Sums of squares for the gap of a qubit chain with a matrix-product ground state

On an infinite chain with the states |0⟩, |1⟩, Ω has amplitudes ⋯A(s₁)A(s₂)⋯, where
A(0) = [[2,0], [−1,0]]
A(1) = [[2,−1], [2,2]]
In H = Σhᵢ, each h projects 3 adjacent sites on the kernel of their density matrix in Ω. Bound the bulk gap Δ.

All bounds are rounded outwards (lower ones down, upper ones up). The percentage width comes from the printed bounds, as does the percentage after “at least”, which is rounded down.

The entries of A(s₁)A(s₂)A(s₃) give the 3-site states that occur in Ω:
(1,1): 8|000⟩ + 8|001⟩ + 10|010⟩ + 4|011⟩ + 10|100⟩ + 10|101⟩ + 8|110⟩ − 4|111⟩
(1,2): −4|001⟩ − 8|011⟩ − 5|101⟩ − 10|111⟩
(2,1): −4|000⟩ − 4|001⟩ − 5|010⟩ − 2|011⟩ + 4|100⟩ + 4|101⟩ + 14|110⟩ + 20|111⟩
(2,2): 2|001⟩ + 4|011⟩ − 2|101⟩ − 4|111⟩
They span 4 of 8 dimensions. Products of length 3 span all 2×2 matrices and 4 sites have exactly 4 zero-energy states. So on any longer stretch those differ only by their end indices, and Ω is the infinite chain's only one. The range of h is the orthogonal complement, spanned by these orthogonal vectors (squared norms in brackets):
φ₁ = |000⟩ + 2|001⟩ − 2|010⟩ − |011⟩ (10)
φ₂ = |000⟩ − 2|001⟩ − 2|010⟩ + |011⟩ + 2|101⟩ − |111⟩ (15)
φ₃ = |000⟩ − 2|001⟩ − 2|010⟩ + |011⟩ + 12|100⟩ − 4|101⟩ − 6|110⟩ + 2|111⟩ (210)
φ₄ = 97|000⟩ − 26|001⟩ + 16|010⟩ + 13|011⟩ − 26|100⟩ − 52|101⟩ + 13|110⟩ + 26|111⟩ (14735)

The transfer map E(X) = ΣA(s)XA(s)ᵀ is [[8,−2,−2,1], [2,4,−2,−2], [2,−2,4,−2], [5,4,4,4]] on X₁₁,X₁₂,X₂₁,X₂₂. From (x − 6)(x − 9)(x² − 5x + 30) = 0 its top eigenvalue is λ = 9, with left eigenvector L = [[17,−2], [−2,5]] and right R = diag(1, 1). The next in modulus is 6, so the correlation length is 2.47.

Upper bound. Superpose, with phases zˣ = e^(ikx), the states in which site x has B in place of A, where B(0) = 3e₁₂ − e₂₂, B(1) = −e₁₁ + 4e₁₂ in matrix units eᵢⱼ. A term of H feels only the copies with B under it, and each φ contributes:
φ | N = ⟨φ|BAA + zABA + z²AAB⟩ | tr(N†LNR)/‖φ‖²
φ₁ | (−54+30z−4z²)e₁₁ + 6ze₁₂ + (18−15z+2z²)e₂₁ − 3ze₂₂ | 37179/5 − 6804 cos k + (4212/5) cos 2k
φ₂ | (−36+22z−4z²)e₁₁ + 4ze₁₂ + (−6+z+2z²)e₂₁ + ze₂₂ | 10026/5 − (9816/5) cos k + (1656/5) cos 2k
φ₃ | (−36−38z+20z²)e₁₁ + (−26z+24z²)e₁₂ + (−6+13z−10z²)e₂₁ + (7z−12z²)e₂₂ | 13491/35 − (1164/35) cos k − (828/7) cos 2k
φ₄ | (1737−1320z+260z²)e₁₁ + (−338z+88z²)e₁₂ + (6+309z−130z²)e₂₁ + (91z−44z²)e₂₂ | 5878.0 − 6398.0 cos k + 1102.4 cos 2k
The sum 15704 − 15198 cos k + 2158 cos 2k, over λ³tr(LR) = 16038, is the energy per site: 0.1661 at k = 0. Less their component −19/33 along Ω, copies 0,1,2,3 sites apart overlap by 1.99, 206/363, −137/3267, −0.0719, and the Fourier sum of all overlaps is the squared norm per site, 3.693. So Δ ≤ 0.0450. The single mode Σₓe^(ikx)(Oₓ − ⟨O⟩)Ω with O = |1⟩⟨0| and k = 0 gives 0.0944. Optimizing B on 1, 2, 3, 4, 5, 6 sites (4, 8, 16, 32, 64, 128 parameters, 0.09 s) gives Δ ≤ 0.0450, 0.0428, 0.0411, 0.0410, 0.0409, 0.0409 at k = 0.

Lower bounds. Let εₘ be the least nonzero level of m consecutive terms with open ends. Terms more than 2 apart commute, so their products are ≥ 0, and ‖h‖ ≤ 1. Squaring the block and adding its translates, as Knabe did, then gives Δ ≥ (mεₘ − 2²)/(m − 2), which no length below makes positive. More flexibly, a semidefinite program makes Σᵢⱼhᵢhⱼ/(m − |i − j|) − γΣhᵢ/m + Y⊗1 − 1⊗Y ≥ 0 on the block, where Y acts on the excited states of m − 1 terms, within each class of strings that they connect. Over all translates Y cancels and only distant products are missing, so H² ≥ γH and Δ ≥ γ.
m | largest matrix | εₘ ≥ | unknowns in Y | γ | seconds
3 | 32 | 0.1124 | 78 | fails (≈ −0.19) | 0.02
4 | 64 | 0.0836 | 406 | fails (≈ −0.0035) | 0.1
5 | 128 | 0.0715 | 1830 | 0.0355 | 3
6 | 256 | 0.0634 | 7750 | 0.0395 | 91
7 | 512 | 0.0595 | – | not run | 0.2

What mattered at m = 5. Each version of that inequality is limited by a worst block state (uncertified), whose products at distance 0, 1, … add up to about the best γ, in units of its energy. With Y = 0 it has 10, 24, 32, 24, 10% of its energy on successive terms, whereas Y forces equal shares.
version | products by distance | γ
Y = 0 | 1.000, −0.947, −0.251, 0.018, 0.001 | none
no products beyond distance 2 | 1.000, −0.981, −0.092 | none
full | 1.0000, −0.9801, −0.0257, 0.0318, 0.0095 | 0.0355

So 0.0395 ≤ Δ ≤ 0.0409, a width of 3.4% of the upper bound. The level ε₇ exceeds Δ by at least 45%. A ring of 14 sites has gap 0.0408 (uncertified).